Barta and Temple with polynomials for a quadratic-plus-quartic potential in a box

(a) A particle in the interval |x| < 1, with ψ = 0 on the boundary, has H = −d²/dx² + V with V = 12x⁴ − 4x² (ħ²/2m = 1). E₀ is its lowest energy among odd states. Enclose E₀.
(b) As in (a), with V = 12x⁴ − 20x².

Bounds are rounded outwards (lower ones down, upper ones up), the second level without V is rounded down, and energy variances are rounded up. Gaps and percentages come from the rounded numbers as printed.

(a) Writing ψ = xf(|x|) makes f a radial function in 3 dimensions, with ∇²f = f″ + 2f′/x and weight x². Below, x stands for |x|.

If f > 0 inside, Barta's inequality gives E₀ ≥ inf U, where U = Hf/f.

For f = (1 − x²)(1 − 3x²/7) = 1 − 10x²/7 + 3x⁴/7, Hf = 60/7 − 88x²/7 + 124x⁴/7 − 132x⁶/7 + 36x⁸/7, and
  (7 − 3x²)(U − 17/2) = 1/2 − 5x²/2 + 96x⁴ − 36x⁶ = (25/8)(x² − 2/5)² + x⁴(743/8 − 36x²) ≥ 0
so E₀ ≥ 17/2 = 8.5.

For f = (1 − x²)(1 − 31x²/40 + 9x⁴/40) = 1 − 71x²/40 + x⁴ − 9x⁶/40, Hf = 213/20 − 24x² + 571x⁴/20 − 253x⁶/10 + 129x⁸/10 − 27x¹⁰/10, and
  (1 − x)(1 + x)(40 − 31x² + 9x⁴)(U − 59/6) = 98/3 − 1571x²/6 + 2246x⁴/3 − 1847x⁶/2 + 516x⁸ − 108x¹⁰ = (x² − 1/3)²[(1 − x²)[108(x² − 14/9)² + 109/6] + 17/2] + (x² − 13/18)² + 47/324 ≥ 0
so E₀ ≥ 59/6 > 9.833.

Without V the second level of this sector is 4π² > 39. As
  V + 1/3 = 1/3 − 4x² + 12x⁴ = 12(x² − 1/6)² ≥ 0
H's second level is E₁ ≥ 39 − 1/3 > 38 = ρ. If E₁ ≥ ρ, then (H − E₀)(H − ρ) ≥ 0, so a state of mean energy η < ρ and variance σ² gives Temple's bounds η − σ²/(ρ − η) ≤ E₀ ≤ η.

For f = 1 − 3x²/2 + x⁴/2, (H − 10)f = −1 + x² + 13x⁴ − 20x⁶ + 6x⁸. Averaging over the normalized measure, ⟨xⁿ⟩ = 3/(n + 3). Then
  ‖f‖² = ⟨1 − 3x² + 13x⁴/4 − 3x⁶/2 + x⁸/4⟩ = 1 − 9/5 + 39/28 − 1/2 + 3/44 = 62/385
  (f, (H − 10)f) = ⟨−1 + 5x²/2 + 11x⁴ − 39x⁶ + 85x⁸/2 − 19x¹⁰ + 3x¹²⟩ = −1 + 3/2 + 33/7 − 13 + 255/22 − 57/13 + 3/5 = 103/5005
  ‖(H − 10)f‖² = ⟨1 − 2x² − 25x⁴ + 66x⁶ + 117x⁸ − 508x¹⁰ + 556x¹² − 240x¹⁴ + 36x¹⁶⟩ = 1 − 6/5 − 75/7 + 22 + 351/11 − 1524/13 + 556/5 − 720/17 + 108/19 = 95479/323323
so η = 10 + (103/5005)/(62/385) = 8163/806 and σ² = (95479/323323)/(62/385) − (103/806)² < 1.82. Thus E₀ ≥ 8163/806 − 1.82/(38 − 8163/806) > 10.062.

So 10.062 ≤ E₀ ≤ 10.128, a gap of 0.67% of the kinetic energy (9.89). Numerically (uncertified) E₀ ≈ 10.0880. On the same scale the lower bounds 8.500, 9.833 and 10.062 miss it by 16%, 2.6% and 0.26%, and the upper by 0.40%.

(b) For f = (1 − x²)(1 − x²/3) = 1 − 4x²/3 + x⁴/3, Hf = 8 − 80x²/3 + 116x⁴/3 − 68x⁶/3 + 4x⁸, and
  (1 − x)(1 + x)(3 − x²)(U − 4) = 12 − 64x² + 112x⁴ − 68x⁶ + 12x⁸ = (x² − 1/2)²(1 − x²)(44 − 12x²) + 9(x² − 1/3)² ≥ 0
so E₀ ≥ 4.

For f = (1 − x²)(1 − x²/6 − x⁴/6) = 1 − 7x²/6 + x⁶/6, Hf = 7 − 20x² + 85x⁴/3 − 14x⁶ − 10x⁸/3 + 2x¹⁰, and
  (2 − x²)(3 + x²)(U − 14/3) = 14 − 220x²/3 + 290x⁴/3 + 8x⁶ − 12x⁸ = (x² − 1/3)²[(1 − x²)(12 + 12x²) + 50] + 36(x² − 4/9)² ≥ 0
so E₀ ≥ 14/3 > 4.666.

As
  V + 25/3 = 25/3 − 20x² + 12x⁴ = 12(x² − 5/6)² ≥ 0
H's second level is E₁ ≥ 39 − 25/3 > 30 = ρ.

For f = 1 − 4x²/3 + x⁴/3, (H − 5)f = 3 − 20x² + 37x⁴ − 68x⁶/3 + 4x⁸. Averaging over the normalized measure, ⟨xⁿ⟩ = 3/(n + 3). Then
  ‖f‖² = ⟨1 − 8x²/3 + 22x⁴/9 − 8x⁶/9 + x⁸/9⟩ = 1 − 8/5 + 22/21 − 8/27 + 1/33 = 1888/10395
  (f, (H − 5)f) = ⟨3 − 24x² + 194x⁴/3 − 236x⁶/3 + 419x⁸/9 − 116x¹⁰/9 + 4x¹²/3⟩ = 3 − 72/5 + 194/7 − 236/9 + 419/33 − 116/39 + 4/15 = 3664/45045
  ‖(H − 5)f‖² = ⟨9 − 120x² + 622x⁴ − 1616x⁶ + 6899x⁸/3 − 5512x¹⁰/3 + 7288x¹²/9 − 544x¹⁴/3 + 16x¹⁶⟩ = 9 − 72 + 1866/7 − 1616/3 + 6899/11 − 424 + 7288/45 − 32 + 48/19 = 37424/65835
so η = 5 + (3664/45045)/(1888/10395) = 8357/1534 and σ² = (37424/65835)/(1888/10395) − (687/1534)² < 2.93. Thus E₀ ≥ 8357/1534 − 2.93/(30 − 8357/1534) > 5.328.

So 5.328 ≤ E₀ ≤ 5.448, a gap of 1.2% of the kinetic energy (10.0). Numerically (uncertified) E₀ ≈ 5.4220. On the same scale the lower bounds 4.000, 4.666 and 5.328 miss it by 14%, 7.6% and 0.94%, and the upper by 0.26%.